Inner projections for two particles on a 4-sphere, with Rydberg-dressed repulsion

Two spin-½ fermions on the surface of a 4-sphere in ℝ⁵ have H = −½(∇₁² + ∇₂²) + V, with V = 80/(1 + r⁶) along the chord r, for unit radius. E is the lowest level of symmetry ³D°, whose states are functions of r times (x₁y₂ − x₂y₁)(z₁ + z₂) + (x₁z₂ − x₂z₁)(y₁ + y₂).

Bounds are rounded outwards (lower ones down, upper ones up). Gaps come from the printed numbers.

Write the state as f(r) times the free state with orbital momenta 1 and 2. On f, H = 7 + K + V, and means ⟨…⟩ have the weight r⁵(4 − r²)³ on [0, 2]. Here Krᵏ = ¼k(k + 12) rᵏ − k(k + 4) rᵏ⁻², so Kr² = −12 + 7r² and Kr³ = −21r + (45/4)r³. Its levels are 0, 7, 16, 27, … ⟨Krᵏ⟩ = 0 and ⟨r⟩ = 1280/1001 give ⟨r²⟩ = 12/7, ⟨r³⟩ = 1024/429, ⟨r⁴⟩ = 24/7, ⟨r⁵⟩ = 12288/2431, ⟨r⁶⟩ = 160/21, ⟨r⁷⟩ = 49152/4199, ⟨r⁸⟩ = 128/7, ⟨r⁹⟩ = 65536/2261, ⟨r¹⁰⟩ = 512/11, ⟨r¹¹⟩ = 3932160/52003 and ⟨r¹²⟩ = 4096/33.

Schwarz's inequality gives V ≥ |g⟩⟨g|/⟨g²/V⟩ for any g. Choosing g = (K − ε)f makes this weaker repulsion solvable: it lifts as many of K's levels above ε as the quadratic form G = ⟨fg⟩ + ⟨g²/V⟩ has negative directions. Try f = 1, with Kf = 0 and 1/V = (1 + r⁶)/80:
⟨(1 + r⁶)f²⟩ = ⟨1 + r⁶⟩ = 1 + 160/21 = 181/21.
So G = (181/1680)ε² − ε, negative from 0 to 9.282. K's next level is 7, so this proves only E − 7 ≥ 7.

At ε = 8.662, two levels must be lifted:
f = 1 − 0.52r² + 0.057r³
g = −2.422 − 1.197r + 0.86424r² + 0.147516r³
⟨fg⟩ ≈ −0.6531
⟨g²/V⟩ ≈ 0.3320;
f = 1 − 5.5r² + 5.1r³
g = 57.338 − 107.1r + 9.141r² + 13.1988r³
⟨fg⟩ ≈ ⟨57.338 − 107.1r − 306.218r² + 894.6726r³ − 596.4855r⁴ − 25.9743r⁵ + 67.31388r⁶⟩ ≈ −132.541
⟨g²/V⟩ ≈ ⟨41.095578 − 153.5225r + 156.48329r² − 5.5552076r³ − 34.295313r⁴ + 3.0162558r⁵ + 43.273182r⁶ − 153.5225r⁷ + 156.48329r⁸ − 5.5552076r⁹ − 34.295313r¹⁰ + 3.0162558r¹¹ + 2.177604r¹²⟩ ≈ 132.519.
G ≈ [[−0.3211, −0.00995], [−0.00995, −0.022]] is negative definite, so E − 7 ≥ 8.662. Bazley's projection on 1, 2, 4, 8 and 16 of K's eigenfunctions gives 7.000, 8.236, 8.6709, 8.674890 and 8.674938717.

Building f from the first n of 1, r², r³, …, with Rayleigh–Ritz in the same, encloses E − 7. Gaps are relative to V's shift of this level, about 8.67.
n | lower | upper | gap | time
2 | 8.23 | 9.57 | 15% | 10 ms
3 | 8.662 | 8.686 | 0.28% | 0.17 s
4 | 8.663 | 8.682 | 0.22% | 0.096 s
6 | 8.67427 | 8.67518 | 0.010% | 20 ms
8 | 8.674888 | 8.674952 | 0.00074% | 40 ms
12 | 8.67493834 | 8.67493878 | 5.1×10⁻⁶% | 70 ms
16 | 8.6749387180 | 8.6749387225 | 5.2×10⁻⁸% | 0.13 s
So 15.6749387180 ≤ E ≤ 15.6749387225.